Consistent marginals for the spin-1 XYZ comb with single-ion anisotropy

Each cell n ∈ ℤ has spins aₙ and bₙ of length 1 (ħ = 1), and

H = Σₙ [aˣₙaˣₙ₊₁ + 0.5 aʸₙaʸₙ₊₁ + 0.2 aᶻₙaᶻₙ₊₁ + 0.25 aˣₙbˣₙ + 0.125 aʸₙbʸₙ + 0.05 aᶻₙbᶻₙ + (aᶻₙ)² + (bᶻₙ)²].

Bound the ground-state energy per cell, e, by requiring a cluster's density matrix to look translation invariant.

Gaps and percentages come from the printed, rounded numbers, unless stated otherwise.

On the consecutive sites a₁, b₁, a₂, b₂, a₃ (written a₁…a₃), sharing each term equally among its copies gives

K = (1/2) [aˣ₁aˣ₂ + aˣ₂aˣ₃ + (bᶻ₁)² + (bᶻ₂)²] + (1/4) (aʸ₁aʸ₂ + aʸ₂aʸ₃) + (1/10) (aᶻ₁aᶻ₂ + aᶻ₂aᶻ₃) + (1/8) (aˣ₁bˣ₁ + aˣ₂bˣ₂) + (1/16) (aʸ₁bʸ₁ + aʸ₂bʸ₂) + (1/40) (aᶻ₁bᶻ₁ + aᶻ₂bᶻ₂) + (1/3) [(aᶻ₁)² + (aᶻ₂)² + (aᶻ₃)²],

whose translates add up to H. The sectors of K begin at −0.652 for even parity of the number of steps down from all spins up and −0.7198 for odd. So e ≥ −0.7198 (bounds are verified and rounded outwards). Averaged over translations, the true state has the same reduced density matrix (marginal) on a₁b₁a₂ and a₂b₂a₃, and minimizing ⟨K⟩ under that condition raises the bound to −0.6936. To see what matters, each row below requires one more operator to have the same mean on all its copies in the cluster. Each was picked for its gain and simplicity, from up to 13 tried at that step.

operator | copies' means in the previous optimal density matrix | e ≥ | part of the full gain so far | lost if only this row is dropped (from unrounded values)
(aᶻₙ)² | 0.30, 0.39, 0.29 | −0.7023 | 67% | 43%
(aˣₙ)² | 0.970, 0.954, 0.971 | −0.6970 | 87% | 19%
aᶻₙbᶻₙ | −0.020, −0.006 | −0.6956 | 92% | 3%
aˣₙaˣₙ₊₁ | −0.841, −0.845 | −0.6952 | 94% | 1%
(bᶻₙ)²(aᶻₙ₊₁)² | 0.014, 0.019 | −0.6950 | 95% | under 0.1%
aˣₙbˣₙ | −0.380, −0.353 | −0.6948 | 95% | 1%
bˣₙaˣₙ₊₁ | 0.351, 0.358 | −0.6946 | 96% | 0.6%

The multipliers of these conditions add terms that cancel between translates. Rounded, they give the certificate

K′ = 0.7 aˣ₁aˣ₂ + 0.3 aˣ₂aˣ₃ + 0.25 aʸ₁aʸ₂ + 0.25 aʸ₂aʸ₃ + 0.1 aᶻ₁aᶻ₂ + 0.1 aᶻ₂aᶻ₃ + 0.1 aˣ₁bˣ₁ + 0.15 aˣ₂bˣ₂ + 0.0625 aʸ₁bʸ₁ + 0.0625 aʸ₂bʸ₂ − 0.15 aᶻ₁bᶻ₁ + 0.2 aᶻ₂bᶻ₂ + 0.35 (aᶻ₁)² + 0.65 (aᶻ₂)² + 0.5 (bᶻ₁)² + 0.5 (bᶻ₂)² + 0.4 (aˣ₁)² − 0.5 (aˣ₂)² + 0.1 (aˣ₃)² − 0.05 bˣ₁aˣ₂ + 0.05 bˣ₂aˣ₃.

The multiplier of (bᶻₙ)²(aᶻₙ₊₁)² rounds to zero. The sectors of K′ begin at −0.674 for even parity and −0.6960 for odd. So e ≥ −0.6960. The last row's −0.6946 uses the multipliers before rounding, and the full −0.6936 uses all the conditions, in separate certificates.

Matrix-product states of bond dimension χ give e ≤ −0.656 (χ = 2) and −0.660 (χ = 4 to 32). The best product state found has −0.6182, so the correlation energy is about 0.0418. The table's three lower bounds impose no condition, equal means for the terms of H, and equal marginals. The gap from the third to −0.660 is given relative to the correlation energy.

best cluster tried of each length | states | no condition | terms of H | marginals | gap | time
a₁b₁a₂ | 27 | −0.826 | −0.824 | −0.824 | 392% | 0.4 s
a₁…b₂ | 81 | −0.817 | −0.817 | −0.817 | 376% | 0.04 s
a₁…a₃ | 243 | −0.7198 | −0.701 | −0.6936 | 80% | 0.5 s

Hence −0.6936 ≤ e ≤ −0.660. The lower bound comes from the marginals on a₁…a₃, by a separate certificate that is not printed. On a₁…a₃, operators outside H close 18% of the gap left at −0.701.

uncertified mean (a selection) | optimum on 5 spins | trial state
aˣₙaˣₙ₊₁ | −0.846 | −0.900
aʸₙaʸₙ₊₁ | −0.227 | −0.126
aᶻₙaᶻₙ₊₁ | −0.103 | −0.071
aˣₙbˣₙ | −0.359 | −0.409
aʸₙbʸₙ | −0.060 | −0.049
aᶻₙbᶻₙ | −0.008 | −0.009
(aᶻₙ)² | 0.345 | 0.377
(bᶻₙ)² | 0.039 | 0.049

The optimum has entropy 0.04 bits on a₁…a₃ but 1.12 on a₁b₁a₂, a drop that no translation-invariant state can have.

With coefficient g on O = (aᶻₙ)² + (bᶻₙ)², equal marginals within a₁…a₃ and freshly optimized trial states with χ ≤ 16 give:

g | e ≥ | e ≤ | product state | gap | ⟨O⟩ at the optimum | in the trial state
0.25 | −1.0805 | −1.0725 | −1.0330 | 20% | 0.719 | 0.746
0.5 | −0.924 | −0.907 | −0.868 | 44% | 0.553 | 0.585
1 | −0.6936 | −0.660 | −0.6182 | 80% | 0.384 | 0.426
1.5 | −0.531 | −0.473 | −0.426 | 123% | 0.274 | 0.321
2 | −0.415 | −0.343 | −0.273 | 103% | 0.194 | 0.187